Adsorbed layer on the stuffed kagome lattice, with V₁, V₁′, V₂′, ε_A and ε_B

The infinite stuffed kagome lattice consists of the integer points (x, y), of type A where x and y are both even and B elsewhere, with metric R² = x² + xy + y². Each site has an occupation n = 0 or 1, and H = Σ V nᵢnⱼ, counting each pair once, with couplings labelled by symmetry class. A particle also costs ε_A on type A and ε_B on type B. The particles model adatoms on the top (A) and bridge (B) sites of a close-packed layer, ignoring any lower symmetry of the substrate.

class | R² | example | pairs per site
1 | 1 | (0,0) to (1,0), A–B | 3/2
1′ | 1 | (1,0) to (0,1), B–B | 3/2
2′ | 3 | (−1,0) to (0,1), B–B | 3/2

Bound the least energy per site E₀ at each coverage θ from 0 to 1, for (V₁, V₁′, V₂′, ε_A, ε_B) = (10, 4, −3, 1, 0), (10, 3, −2, 9, 0), (8, 2, 1, 6, 0), (12, 9, 2, 4, 0), (6, 5, 1, 0, 1) and (10, 5, 7, 0, 3).

With spatial averages θ = ⟨n⟩ and P = ⟨nᵢnⱼ⟩, the energy per site is E = (3/2)V₁P₁ + (3/2)V₁′P₁′ + (3/2)V₂′P₂′ + (1/4)ε_A θ_A + (3/4)ε_B θ_B. An inequality that holds in every state of a small cluster can be averaged over all the cluster's symmetry images. That makes it a linear constraint on these moments in any configuration, periodic or not. Below, a, b, c, … are the values on a cluster's sites, in order, and brackets give the classes of their pairs. Coexisting domains of two structures attain the chord between their points (θ, E). Kanamori's method proves a chord to be E₀ by writing E minus the chord as a sum of nonnegative terms. Overall θ = (θ_A + 3θ_B)/4.

For (10, 4, −3, 1, 0), E = (1/4)θ_A + 15P₁ + 6P₁′ − (9/2)P₂′. A search of periodic cells suggests these structures, with moments (θ_A, θ_B, P₁, P₁′, P₂′):
I: the empty lattice; (0, 0, 0, 0, 0); θ = 0, E = 0
II: particles only at (0,1), (3,1), (1,2), with periods (2,2), (−2,4) (12-site √3×√3 cell); (0, 1/3, 0, 0, 1/3); θ = 1/4, E = −3/2
III: particles only where x − y ≡ 0 mod 3 (12-site √3×√3 cell); (1/3, 1/3, 0, 0, 1/3); θ = 1/3, E = −17/12
IV: particles only at (1,0), (0,1), (2,1), (3,1), (1,2), (1,3), with periods (2,2), (−2,4) (12-site √3×√3 cell); (0, 2/3, 0, 1/3, 2/3); θ = 1/2, E = −1
V: vacancies on type A and particles on type B; (0, 1, 0, 1, 1); θ = 3/4, E = 3/2
VI: the full lattice; (1, 1, 1, 1, 1); θ = 1, E = 67/4

On the pair a (−1,0), b (0,1) [types BB; in class 2′], L₁ = ⟨a(1−b)⟩ = θ_B − P₂′ ≥ 0.
Chord I–II is exact, as E + 6θ = (9/2)L₁ + (7/4)θ_A + 15P₁ + 6P₁′ ≥ 0.
On the equilateral triangle a (1,0), b (0,1), c (1,1) [types BBB; all pairs in class 1′], the integer N = a+b+c has ⟨N⟩ = 3θ_B and ⟨N²⟩ = 3θ_B + 6P₁′, so (N−1)(N−2) ≥ 0 gives L₂ = 1 − 3θ_B + 3P₁′ ≥ 0.
Chord II–III is exact, as E − (θ − 7/4) = (9/2)L₁ + (7/4)L₂ + 15P₁ + (3/4)P₁′ ≥ 0.
On (0,0), (1,0), (0,1) [types ABB; ab, ac in class 1; bc in 1′], (a+b+c−1)(a+b+c−2) ≥ 0 gives L₃ = 1 − θ_A − 2θ_B + 2P₁ + P₁′ ≥ 0.
Chord III–IV is exact, as E − ((5/2)θ − 9/4) = (9/2)L₁ + (15/8)L₂ + (3/8)L₃ + (57/4)P₁ ≥ 0.
Chord IV–V is exact, as E − (10θ − 6) = (9/2)L₁ + 6L₃ + (15/4)θ_A + 3P₁ ≥ 0.
On (0,0), (1,0) [types AB; in class 1], L₄ = ⟨(1−a)(1−b)⟩ = 1 − θ_A − θ_B + P₁ ≥ 0.
On (1,0), (0,1) [types BB; in class 1′], L₅ = ⟨(1−a)(1−b)⟩ = 1 − 2θ_B + P₁′ ≥ 0.
Chord V–VI is exact, as E − (61θ − 177/4) = 15L₄ + 6L₅ + (75/4)(1 − θ_B) + (9/2)(1 − P₂′) ≥ 0.

So at chemical potential μ the ground state has θ = 1/4 for −6 < μ < 1, θ = 1/3 for 1 < μ < 5/2, θ = 1/2 for 5/2 < μ < 10 and θ = 3/4 for 10 < μ < 61. A linear program at fixed θ also bounds E₀, starting from the range that the one-site moments leave each term alone (Fréchet's inequalities). The table gives its bound at the θ of II, III, IV and V as larger clusters are admitted, and the worst gap there, relative to the 255/32 by which V beats a random arrangement with the same θ, which has E = 303/32.

θ | 1/4 | 1/3 | 1/2 | 3/4 | gap
each term alone (Fréchet) | −3/2 | −2 | −17/8 | 3/2 | 14%
plus L on ≤ 3 sites | −3/2 | −17/12 | −1 | 3/2 | 0

For (10, 3, −2, 9, 0), E = (9/4)θ_A + 15P₁ + (9/2)P₁′ − 3P₂′. The candidates are:
I: θ = 0, E = 0
II: θ = 1/4, E = −1
IV: θ = 1/2, E = −1/2
V: θ = 3/4, E = 3/2
VI: θ = 1, E = 75/4

Chord I–II is exact, as E + 4θ = 3L₁ + (13/4)θ_A + 15P₁ + (9/2)P₁′ ≥ 0.
Chord II–IV is exact, as E − (2θ − 3/2) = 3L₁ + (3/2)L₂ + (7/4)θ_A + 15P₁ ≥ 0.
Chord IV–V is exact, as E − (8θ − 9/2) = 3L₁ + (9/2)L₅ + (1/4)θ_A + 15P₁ ≥ 0.
Chord V–VI is exact, as E − (69θ − 201/4) = 15L₄ + (9/2)L₅ + (111/4)(1 − θ_B) + 3(1 − P₂′) ≥ 0.
So θ = 1/4 for −4 < μ < 2, θ = 1/2 for 2 < μ < 8 and θ = 3/4 for 8 < μ < 69.

For (8, 2, 1, 6, 0), E = (3/2)θ_A + 12P₁ + 3P₁′ + (3/2)P₂′. The candidates are:
I: θ = 0, E = 0
VII: particles only at (0,1), with periods (2,0), (0,2) (4-site cell); (0, 1/3, 0, 0, 0); θ = 1/4, E = 0
VIII: particles only where y ≡ 1 mod 2 (4-site cell); (0, 2/3, 0, 1/3, 1/3); θ = 1/2, E = 3/2
V: θ = 3/4, E = 9/2
VI: θ = 1, E = 18

Chord I–VII is exact, as E = (3/2)θ_A + 12P₁ + 3P₁′ + (3/2)P₂′ ≥ 0.
On (1,−1), (−1,0), (0,1) [types BBB; all pairs in class 2′], (a+b+c−1)(a+b+c−2) ≥ 0 gives L₆ = 1 − 3θ_B + 3P₂′ ≥ 0.
Chord VII–VIII is exact, as E − (6θ − 3/2) = L₂ + (1/2)L₆ + 12P₁ ≥ 0.
On the sites of L₁, L₇ = ⟨(1−a)(1−b)⟩ = 1 − 2θ_B + P₂′ ≥ 0.
Chord VIII–V is exact, as E − (12θ − 9/2) = (3/2)L₃ + (3/2)L₅ + (3/2)L₇ + 9P₁ ≥ 0.
Chord V–VI is exact, as E − (54θ − 36) = 12L₄ + 3L₅ + (3/2)L₇ + (39/2)(1 − θ_B) ≥ 0.
So θ = 1/4 for 0 < μ < 6, θ = 1/2 for 6 < μ < 12 and θ = 3/4 for 12 < μ < 54.

For (12, 9, 2, 4, 0), E = θ_A + 18P₁ + (27/2)P₁′ + 3P₂′. The candidates are:
I: θ = 0, E = 0
VII: θ = 1/4, E = 0
III: θ = 1/3, E = 4/3
VIII: θ = 1/2, E = 11/2
V: θ = 3/4, E = 33/2
VI: θ = 1, E = 71/2

Chord I–VII is exact, as E = θ_A + 18P₁ + (27/2)P₁′ + 3P₂′ ≥ 0.
On the rhombus a (0,0), b (1,0), c (−1,1), d (0,1) [types ABBB; ab, ac, ad in 1; bd, cd in 1′; bc in 2′], N = a+b+c+d has ⟨N⟩ = θ_A + 3θ_B and ⟨N²⟩ = θ_A + 3θ_B + 6P₁ + 4P₁′ + 2P₂′, so (N−1)(N−2) ≥ 0 gives L₈ = 1 − θ_A − 3θ_B + 3P₁ + 2P₁′ + P₂′ ≥ 0.
Chord VII–III is exact, as E − (16θ − 4) = L₂ + 3L₈ + 9P₁ + (9/2)P₁′ ≥ 0.
Chord III–VIII is exact, as E − (25θ − 7) = (7/4)L₂ + (9/4)L₃ + 3L₈ + (9/2)P₁ ≥ 0.
On the sites of L₈, N = a+b+c+d has ⟨N⟩ = θ_A + 3θ_B and ⟨N²⟩ = θ_A + 3θ_B + 6P₁ + 4P₁′ + 2P₂′, so (N−2)(N−3) ≥ 0 gives L₉ = 3 − 2θ_A − 6θ_B + 3P₁ + 2P₁′ + P₂′ ≥ 0.
Chord VIII–V is exact, as E − (44θ − 33/2) = 4L₃ + (7/2)L₅ + 3L₉ + P₁ ≥ 0.
Chord V–VI is exact, as E − (76θ − 81/2) = 18L₄ + (27/2)L₅ + 3L₇ + 6(1 − θ_B) ≥ 0.
So θ = 1/4 for 0 < μ < 16, θ = 1/3 for 16 < μ < 25, θ = 1/2 for 25 < μ < 44 and θ = 3/4 for 44 < μ < 76.

For (6, 5, 1, 0, 1), E = (3/4)θ_B + 9P₁ + (15/2)P₁′ + (3/2)P₂′. The candidates are:
I: θ = 0, E = 0
IX: particles on type A and vacancies on type B; (1, 0, 0, 0, 0); θ = 1/4, E = 0
III: θ = 1/3, E = 3/4
X: particles only where x + y ≡ 0 mod 2 (4-site cell); (1, 1/3, 1/3, 0, 0); θ = 1/2, E = 13/4
XI: vacancies only where x − y ≡ 0 mod 3 (12-site √3×√3 cell); (2/3, 2/3, 1/3, 1/3, 2/3); θ = 2/3, E = 7
XII: vacancies only at (1,1), with periods (2,0), (0,2) (4-site cell); (1, 2/3, 2/3, 1/3, 1/3); θ = 3/4, E = 19/2
VI: θ = 1, E = 75/4

Chord I–IX is exact, as E = (3/4)θ_B + 9P₁ + (15/2)P₁′ + (3/2)P₂′ ≥ 0.
Chord IX–III is exact, as E − (9θ − 9/4) = (3/4)L₃ + (3/2)L₈ + 3P₁ + (15/4)P₁′ ≥ 0.
Chord III–X is exact, as E − (15θ − 17/4) = (1/2)L₂ + (9/4)L₃ + (3/2)L₈ + (3/4)P₁′ ≥ 0.
Chord X–XI is exact, as E − ((45/2)θ − 8) = (7/8)L₂ + (15/8)L₃ + (3/4)L₄ + (3/2)L₉ ≥ 0.
Chord XI–XII is exact, as E − (30θ − 13) = (1/4)L₂ + (9/2)L₄ + (15/4)L₅ + (3/2)L₉ ≥ 0.
Chord XII–VI is exact, as E − (37θ − 73/4) = 9L₄ + (15/2)L₅ + (3/2)L₇ + (1/4)(1 − θ_A) ≥ 0.
So θ = 1/4 for 0 < μ < 9, θ = 1/3 for 9 < μ < 15, θ = 1/2 for 15 < μ < 45/2, θ = 2/3 for 45/2 < μ < 30 and θ = 3/4 for 30 < μ < 37. At θ = 1/2 the linear program's bound, with Fréchet's inequalities always kept, drops from 13/4 to 3 without L₂ and 17/6 without L₃. No other single L matters there.

For (10, 5, 7, 0, 3), E = (9/4)θ_B + 15P₁ + (15/2)P₁′ + (21/2)P₂′. The candidates are:
I: θ = 0, E = 0
IX: θ = 1/4, E = 0
X: θ = 1/2, E = 23/4
XII: θ = 3/4, E = 35/2
VI: θ = 1, E = 141/4

Chord I–IX is exact, as E = (9/4)θ_B + 15P₁ + (15/2)P₁′ + (21/2)P₂′ ≥ 0.
On (−1,0), (0,0), (0,1) [types BAB; ab, bc in 1; ac in 2′], (a+b+c−1)(a+b+c−2) ≥ 0 gives L₁₀ = 1 − θ_A − 2θ_B + 2P₁ + P₂′ ≥ 0.
Chord IX–X is exact, as E − (23θ − 23/4) = (1/2)L₃ + (7/2)L₈ + (7/4)L₁₀ + (21/4)P₂′ ≥ 0.
Chord X–XII is exact, as E − (47θ − 71/4) = (15/4)L₄ + (9/4)L₆ + (15/4)L₉ + (1/2)(1 − θ_A) ≥ 0.
Chord XII–VI is exact, as E − (71θ − 143/4) = 15L₄ + (15/2)L₅ + (21/2)L₇ + (11/4)(1 − θ_A) ≥ 0.
So θ = 1/4 for 0 < μ < 23, θ = 1/2 for 23 < μ < 47 and θ = 3/4 for 47 < μ < 71.

The searches whose results were kept took 0.5 s.